Which of P, Q, G, T1 and T2 are needed: one Ge–Ge σ bond and two Ge–H σ bonds of digermane

Digermane (Ge₂H₆, SMILES [GeH3][GeH3], with its heavy atoms numbered from the left). Bond lengths in Å: Ge1–Ge2 2.36; Ge2–H6, Ge2–H8 1.50. We keep 6 electrons in 6 delocalized RHF/def2-SVP orbitals, named by their main parts, and freeze the other 64. Filled in the mean field: 1 = σ(Ge2–H6) + σ(Ge2–H8) + σ(Ge1–Ge2), 2 = σ(Ge2–H6) − σ(Ge2–H8), 3 = σ(Ge2–H6) + σ(Ge2–H8) − σ(Ge1–Ge2). Empty: 4 = σ*(Ge1–Ge2), 5 = σ*(Ge2–H6) − σ*(Ge2–H8), 6 = σ*(Ge2–H6) + σ*(Ge2–H8).

H = Σ h_pq E_pq + ½ Σ (pq|rs)(E_pq E_rs − δ_qr E_ps), where E_pq = a_p†a_q + b_p†b_q, and a and b annihilate up and down electrons. Our bounds are for this finite model, defined by these rounded integrals, with h_pq = h_qp, (pq|rs) = (qp|rs) = (rs|pq) and all others zero. Repulsion integrals under 15 were replaced by their mean field. All energies are in millihartree.
h11 = −2306, h22 = −2075, h33 = −1987, h44 = −1447, h55 = −1524, h66 = −1563, h13 = −48, h14 = 148, h16 = −87, h25 = 15, h34 = −166, h36 = −6, h46 = 82
(11|11) = 392, (11|22) = 372, (11|33) = 342, (11|44) = 306, (11|55) = 350, (11|66) = 372, (22|22) = 409, (22|33) = 300, (22|44) = 256, (22|55) = 367, (22|66) = 390, (33|33) = 366, (33|44) = 328, (33|55) = 307, (33|66) = 305, (44|44) = 329, (44|55) = 275, (44|66) = 261, (55|55) = 371, (55|66) = 357, (66|66) = 416
(12|12) = 112, (13|13) = 90, (14|14) = 36, (15|15) = 37, (16|16) = 49, (23|23) = 47, (25|25) = 69, (26|26) = 68, (34|34) = 54, (35|35) = 29, (36|36) = 31, (45|45) = 22, (46|46) = 16, (56|56) = 69
(11|13) = 18, (11|14) = −39, (11|16) = 22, (11|34) = 34, (11|46) = −22, (22|13) = 68, (22|14) = −21, (22|25) = −40, (22|34) = 50, (22|36) = −20, (22|46) = −26, (33|13) = −43, (33|14) = −16, (44|13) = −54, (44|14) = −23, (44|16) = 23, (44|25) = 29, (55|13) = 28, (55|14) = −31, (55|34) = 46, (55|46) = −16, (66|13) = 71, (66|14) = −19, (66|25) = −43, (66|34) = 53, (66|46) = −22
(12|23) = 64, (12|26) = −66, (12|35) = −46, (12|45) = −38, (12|56) = 74, (13|25) = −44, (13|34) = 34, (14|16) = −15, (14|25) = −23, (14|34) = −24, (15|23) = −24, (15|24) = −17, (15|26) = 32, (15|56) = −30, (16|25) = 33, (16|36) = 30, (23|26) = −46, (23|35) = −25, (23|45) = −15, (23|56) = 52, (25|36) = 31, (26|35) = 37, (26|45) = 21, (26|56) = −60, (35|45) = 20, (35|56) = −34, (45|56) = −22

We want the energy E of the lowest singlet to within 1. In which order should the standard conditions be added, and which make others redundant? The variational 2-RDM (two-electron reduced density matrix) lower bound, or bootstrap, is a semidefinite program. Its unknowns are the one- and two-body moments (expectation values), and it minimizes ⟨H⟩ under conditions that the true state meets. The moments that it finds, the minimizer, need not be those of any state. They can be taken real, and averaged over spin rotations and the changes of orbitals' signs that leave H unchanged. They obey the sum rules ⟨N⟩ = 6, ⟨E_pq N⟩ = 6⟨E_pq⟩ and ⟨S²⟩ = 0, with ⟨b_p†a_q S₊⟩ = 0 since S₊ = Σ a_p†b_p annihilates a singlet. The usual conditions are ⟨O†O⟩ ≥ 0 for every O that removes two electrons (the P condition), adds two (Q) or moves one (G), and each splits into a singlet and a triplet block by the spin of O. We start with P alone. We leave aside doublet T2, which is by far the largest block. At each step we try several further conditions, and keep the cheapest that meets the target, or else the cheapest that gains at least three quarters as much as the best.

For orbital 1, say, α1 = a1†a1, β1 = b1†b1, α1′ = 1 − α1, n1 = E11, m1 = 2 − n1, S1 is its spin, and z1, s1 and d1 project on zero, single and double occupation. A configuration lists the number of electrons in each orbital. The upper bound comes from a trial state, here the lowest singlet eigenvector, at −8039.019. Its main configurations, with their weights rounded down, are 222000 97.6%, 211011 0.39%, 202020 0.38%, 220200 0.32%, 112011 0.29%, 202002 0.28%. Numbers are computed in floating point unless they are called proved. Proved bounds are rounded outwards. Unproved energies and gains can be off by 1 in their last digit, as we round them so that they add up. Working uses the printed numbers, an expectation value given without working uses the unrounded moments, and a 0 may be a small number rounded.

Step 1. P alone gives −9405.157, which leaves a gap of 1366.138. We show a few of the moments, rounded, in units of 10⁻³. We mostly pick ones that differ a lot from the trial state's, or that a test below depends on.
moment | meaning | trial state | minimizer
m2 | holes in orbital 2 | 22 | −933
m3 | holes in orbital 3 | 15 | 1822
z2 | orbital 2 empty | 7 | 981
m1m2 | holes in orbital 1 times holes in orbital 2 | 4 | 678
S1·S2 | spin correlation of orbital 1 and orbital 2 | −3 | 1973
E61 | an electron from orbital 1 to orbital 6 | 1 | −641
E21² | a pair from orbital 1 to orbital 2 | 6 | −5303
Against the trial state, the minimizer changes the terms of H that move no electrons by −191.23. Among the others, it saves most on moving a pair from orbital 1 to orbital 2 (−594.61), then an electron from orbital 1 to orbital 6 (−195.23).

To find the numbered tests, we scan thousands of simple inequalities at the minimizer, and pick a few that it breaks, favouring short ones with a large estimated gain.

(1) This tests the spins and occupations of orbitals 1 and 2 with the Q operators u = a1†b2† and v = b1†a2†.
⟨u†u⟩ = ⟨α1′β2′⟩ = ⟨¼ m1m2 − ⅓ S1·S2⟩ = ¼(678) − ⅓(1973) ≈ −488, which is already impossible
⟨v†v⟩ = ⟨β1′α2′⟩ = ⟨¼ m1m2 − ⅓ S1·S2⟩ = ¼(678) − ⅓(1973) ≈ −488, which is already impossible
⟨u†v⟩ = ⟨−a1†b2†b1a2⟩ = ⟨⅔ S1·S2⟩ = ⅔(1973) ≈ 1315
For O = u − v, ⟨O†O⟩ = −488 + (−488) − 2(1315) = −3606, which is impossible. The trial state gives 8.5.

Erdahl's T1 condition is ⟨O†O + OO†⟩ ≥ 0 for any sum O of products of three annihilators. The three-body terms cancel. T2 is like T1, but for products of a creator followed by two annihilators. Doublet or quartet limits O to that spin.
A condition's cost is its number of Lagrange multipliers: one for an equation or inequality, and r(r + 1)/2 for each spin block with r rows, which makes 2034 for P, Q and G. Its least eigenvalue is that of its matrix at the current minimizer, in the moments' units, with a row for each distinct product of operators. Its gain is the rise in the bound when we add it and solve again.
condition | cost | least eigenvalue | gain
singlet Q | 231 | −1958 | 1226.280
triplet Q | 120 | −497 | 442.446
singlet G | 666 | −5871 | 1349.898
triplet G | 666 | −2939 | 1317.596
doublet T1 | 2485 | −1965 | 1354.966
quartet T1 | 210 | −500 | 441.453
quartet T2 | 4095 | −2943 | 1354.474
We keep singlet Q, and the gap falls to 139.858.

Step 2.
moment | meaning | trial state | minimizer
m2 | holes in orbital 2 | 22 | 146
m2m3 | holes in orbital 2 times holes in orbital 3 | 4 | −193
S2·S3 | spin correlation of orbital 2 and orbital 3 | −3 | −117
E61 | an electron from orbital 1 to orbital 6 | 1 | 84
E62E21 | electrons from orbital 2 to orbital 6 and from orbital 1 to orbital 2 | 0 | 668
With K = n4 + n5 + n6 electrons excited, ⟨K(K − 1)⟩/⟨K⟩ would be 1 for double excitations alone. It is 1.03 in the trial state and 2.01 in the minimizer, whose excitations come in larger bunches.

(2) This tests the amplitude for moving an electron from orbital 1 to orbital 6 with the Q operators u = b1†b2†, v = b2†b6† and w = b3†b5†.
⟨u†u⟩ = ⟨β1′β2′⟩ = ⟨¼ m1m2 + ⅓ S1·S2⟩ = ¼(167) + ⅓(28) ≈ 51
⟨v†v⟩ = ⟨β2′β6′⟩ = ⟨½ m2 − ¼ m2n6 + ⅓ S2·S6⟩ = ½(146) − ¼(138) + ⅓(27) = 47.5
⟨w†w⟩ = ⟨β3′β5′⟩ = ⟨½ m3 − ¼ m3n5 + ⅓ S3·S5⟩ = ½(105) − ¼(93) + ⅓(28) ≈ 39
⟨u†v⟩ = ⟨b6†b1β2′⟩ = ⟨⅙ E61m2 + ⅙ E62E21⟩ = ⅙(667) + ⅙(668) = 222.5
⟨u†w⟩ = ⟨b3†b5†b2b1⟩ = ⟨⅙ E31E52 − ⅙ E51E32⟩ = ⅙(521) − ⅙(−523) = 174
⟨v†w⟩ = ⟨b2†b6†b5b3⟩ = ⟨⅙ E23E65 − ⅙ E63E25⟩ = ⅙(82) − ⅙(−81) ≈ 27.2
For O = u − v − w, ⟨O†O⟩ = 51 + 47.5 + 39 − 2(222.5) − 2(174) + 2(27.2) ≈ −601, which is impossible. The trial state gives 5.6.

(3) An odd number of electrons in orbitals 2, 3 and 5 leaves a net spin. With Y = m2 + m3 − n5 − 1 and T = S2 + S3 − S5, Y + 2Tz is odd, so its square is at least 1, and averaging over rotations gives 3Y² + 4T² ≥ 3.
⟨Y²⟩ = ⟨1 − m2 − m3 + 3 n5 + 2 z2 + 2 z3 + 2 d5 + 2 m2m3 − 2 m2n5 − 2 m3n5⟩ = 1000 − 146 − 105 + 3(105) + 2(62) + 2(41) + 2(42) + 2(−193) − 2(75) − 2(93) = 632
⟨T²⟩ = ⟨¾ s2 + ¾ s3 + ¾ s5 + 2 S2·S3 − 2 S2·S5 − 2 S3·S5⟩ = ¾(22) + ¾(24) + ¾(21) + 2(−117) − 2(31) − 2(28) ≈ −302
⟨3Y² + 4T² − 3⟩ = 3(632) + 4(−302) − 3000 = −2312, which is impossible. The trial state gives 38.

condition | cost | least eigenvalue | gain
triplet Q | 120 | −251 | 112.751
singlet G | 666 | −579 | 128.160
triplet G | 666 | −148 | 124.316
doublet T1 | 2485 | −337 | 137.415
quartet T1 | 210 | −258 | 120.930
quartet T2 | 4095 | −390 | 138.509
We keep triplet Q, and the gap falls to 27.107.

Step 3.
moment | meaning | trial state | minimizer
m1m2 | holes in orbital 1 times holes in orbital 2 | 4 | 61
m1n5 | holes in orbital 1 times electrons in orbital 5 | 6 | 62
m2n6 | holes in orbital 2 times electrons in orbital 6 | 19 | 58
m3n6 | holes in orbital 3 times electrons in orbital 6 | 9 | 43
E62E53 | electrons from orbital 2 to orbital 6 and from orbital 3 to orbital 5 | −80 | −290
⟨K(K − 1)⟩/⟨K⟩ is 4.07, against 1.03 in the trial state.

(4) This tests the amplitude for moving two electrons from orbitals 2 and 3 to orbitals 5 and 6 with the T1 operators u = a2a3b6, v = a2a4b6 and w = a5a6b6, writing (u,v) for ⟨u†v + vu†⟩.
(u,u) = ⟨α2α3β6 + α2′α3′β6′⟩ = ⟨½ n6 + ¼ m2m3 − ¼ m2n6 − ¼ m3n6 + ⅓ S2·S3 − ⅓ S2·S6 − ⅓ S3·S6⟩ = ½(32) + ¼(27) − ¼(58) − ¼(43) + ⅓(−9) − ⅓(2) − ⅓(5) ≈ −7.8, which is already impossible
(v,v) = ⟨α2α4β6 + α2′α4′β6′⟩ = ⟨½ m2 − ¼ m2n4 − ¼ m2n6 + ¼ n4n6 + ⅓ S2·S4 − ⅓ S2·S6 − ⅓ S4·S6⟩ = ½(33) − ¼(44) − ¼(58) + ¼(40) + ⅓(5) − ⅓(2) − ⅓(4) ≈ 0.7
(w,w) = ⟨α5α6β6 + α5′α6′β6′⟩ = ⟨1 − ½ n5 − n6 + d6 + ½ n5n6⟩ = 1000 − ½(33) − 32 + 19 + ½(52) = 996.5
(u,v) = ⟨−a4†a3α2′ + a4†a3β6⟩ = ⟨−⅙ E43m2 + ⅓ E43n6 − ⅙ E42E23 + ⅙ E63E46⟩ = −⅙(3) + ⅓(−27) − ⅙(3) + ⅙(26) ≈ −5.7
(u,w) = ⟨a5†a6†a3a2⟩ = ⟨⅙ E52E63 − ⅙ E62E53⟩ = ⅙(58) − ⅙(−290) = 58
(v,w) = ⟨a5†a6†a4a2⟩ = ⟨⅙ E52E64 − ⅙ E62E54⟩ = ⅙(22) − ⅙(−21) ≈ 7.2
For O = 15u + 6v − w, (O,O) = 225(−7.8) + 36(0.7) + 996.5 + 180(−5.7) − 30(58) − 12(7.2) ≈ −3586, which is impossible. The trial state gives 1598.

(5) This tests the amplitude for moving a pair from orbital 2 to orbital 5 with the T2 operators u = b2†b1a5, v = b3†b1a6 and w = b5†b1a2.
(u,u) = ⟨β1β2′α5 + β1′β2α5′⟩ = ⟨½ m1 − ¼ m1m2 − ¼ m1n5 + ¼ m2n5 − ⅓ S1·S2 − ⅓ S1·S5 + ⅓ S2·S5⟩ = ½(32) − ¼(61) − ¼(62) + ¼(55) − ⅓(1) − ⅓(0) + ⅓(3) ≈ −0.3, which is already impossible
(v,v) = ⟨β1β3′α6 + β1′β3α6′⟩ = ⟨½ m1 − ¼ m1m3 − ¼ m1n6 + ¼ m3n6 − ⅓ S1·S3 − ⅓ S1·S6 + ⅓ S3·S6⟩ = ½(32) − ¼(55) − ¼(62) + ¼(43) − ⅓(2) − ⅓(0) + ⅓(5) = −1.5, which is already impossible
(w,w) = ⟨β1α2β5′ + β1′α2′β5⟩ = ⟨1 − ½ m1 − ½ m2 − ½ n5 + ¼ m1m2 + ¼ m1n5 + ¼ m2n5 − ⅓ S1·S2 − ⅓ S1·S5 + ⅓ S2·S5⟩ = 1000 − ½(32) − ½(33) − ½(33) + ¼(61) + ¼(62) + ¼(55) − ⅓(1) − ⅓(0) + ⅓(3) ≈ 996
(u,v) = ⟨−a6†b2†b3a5⟩ = ⟨−⅓ E23E65 − ⅙ E63E25⟩ = −⅓(11) − ⅙(−11) ≈ −1.8
(u,w) = ⟨−a5†b5†b2a2⟩ = ⟨−½ E52²⟩ = −½(−223) = 111.5
(v,w) = ⟨−a6†b5†b3a2⟩ = ⟨−⅙ E52E63 − ⅓ E62E53⟩ = −⅙(58) − ⅓(−290) = 87
For O = 7u + 6v − w, (O,O) = 49(−0.3) + 36(−1.5) + 996 + 84(−1.8) − 14(111.5) − 12(87) ≈ −1829, which is impossible. The trial state gives 721.

condition | cost | least eigenvalue | gain
singlet G | 666 | −72 | 15.545
triplet G | 666 | −38 | 12.876
doublet T1 | 2485 | −33 | 24.664
quartet T1 | 210 | −16 | 8.255
quartet T2 | 4095 | −56 | 25.758
We keep doublet T1, and the gap falls to 2.443.

Step 4. The unit is now 10⁻⁴.
moment | meaning | trial state | minimizer
d4 | σ*(Ge1–Ge2) doubly occupied | 50 | 66
d6 | orbital 6 doubly occupied | 57 | 66
m1m2 | holes in orbital 1 times holes in orbital 2 | 45 | 98
m2n4 | holes in orbital 2 times electrons in σ*(Ge1–Ge2) | 15 | 105
E52² | a pair from orbital 2 to orbital 5 | −1239 | −1453
Against the trial state, the minimizer changes the terms of H that move no electrons by −0.47. Among the others, it saves most on moving a pair from orbital 2 to orbital 5 (−1.48), then a pair from orbital 1 to σ*(Ge1–Ge2) (−1.04), then a pair from orbital 1 to orbital 6 (−0.98).
⟨K(K − 1)⟩/⟨K⟩ is 1.75, against 1.03 in the trial state.

(6) An odd number of electrons in orbital 5 leaves a net spin. With Y = n5 − 1 and T = 2 S4 + S5 + 2 S6, Y + 2Tz is odd, so 3Y² + 4T² ≥ 3.
⟨Y²⟩ = ⟨1 − n5 + 2 d5⟩ = 10000 − 175 + 2(65) = 9955
⟨T²⟩ = ⟨3 s4 + ¾ s5 + 3 s6 + 4 S4·S5 + 8 S4·S6 + 4 S5·S6⟩ = 3(−5) + ¾(45) + 3(38) + 4(−7) + 8(−2) + 4(−40) ≈ −71
⟨3Y² + 4T² − 3⟩ = 3(9955) + 4(−71) − 30000 = −419, which is impossible. The trial state gives 35.

condition | cost | least eigenvalue | gain
singlet G | 666 | −64 | 1.348
triplet G | 666 | −60 | 1.590
quartet T1 | 210 | 7.2 | 0.000
quartet T2 | 4095 | −27 | 1.437
The last addition has cut the gain of quartet T1 from 8.255 to 0.000. We keep triplet G, and the gap falls to 0.853.

That meets the target. Have later blocks made earlier ones redundant? We try without each, as long as one of P, Q and G stays whole to keep the moments bounded.
without | cost saved | gap
singlet P | 231 | 1.058
triplet P | 120 | 0.856
singlet Q | 231 | 1.142
triplet Q | 120 | 0.853
doublet T1 | 2485 | 14.231
triplet G | 666 | 2.443
We drop triplet Q, the most costly that the target can spare.

without | cost saved | gap
singlet Q | 231 | 1.148
doublet T1 | 2485 | 15.542
triplet G | 666 | 2.443
The target needs each of these.

T2′ extends T2 by letting each of its two squares add its own single annihilators, on any of the same orbitals, to O.
We are left with singlet P, triplet P, singlet Q, doublet T1 and triplet G, which cost 3733 and leave 0.853. For comparison, P, Q and G leave 5.183, and all nine blocks leave 0.364. Adding all of T2′ to those, at a cost of 30201, would leave 0.032.

For the conditions that we kept, the Lagrange multipliers write H as a constant plus terms with nonnegative expectation values (a sum-of-squares certificate, too long to print). Rounding them and the trial state, checking in exact arithmetic and rounding the result outwards proves −8039.872 ≤ E ≤ −8039.019.
Evaluating the certificate in the trial state shows where the remaining gap is, rounded so as to add up: 0.012 in singlet P, 0.003 in triplet P, 0.042 in singlet Q, 0.703 in doublet T1 and 0.093 in triplet G.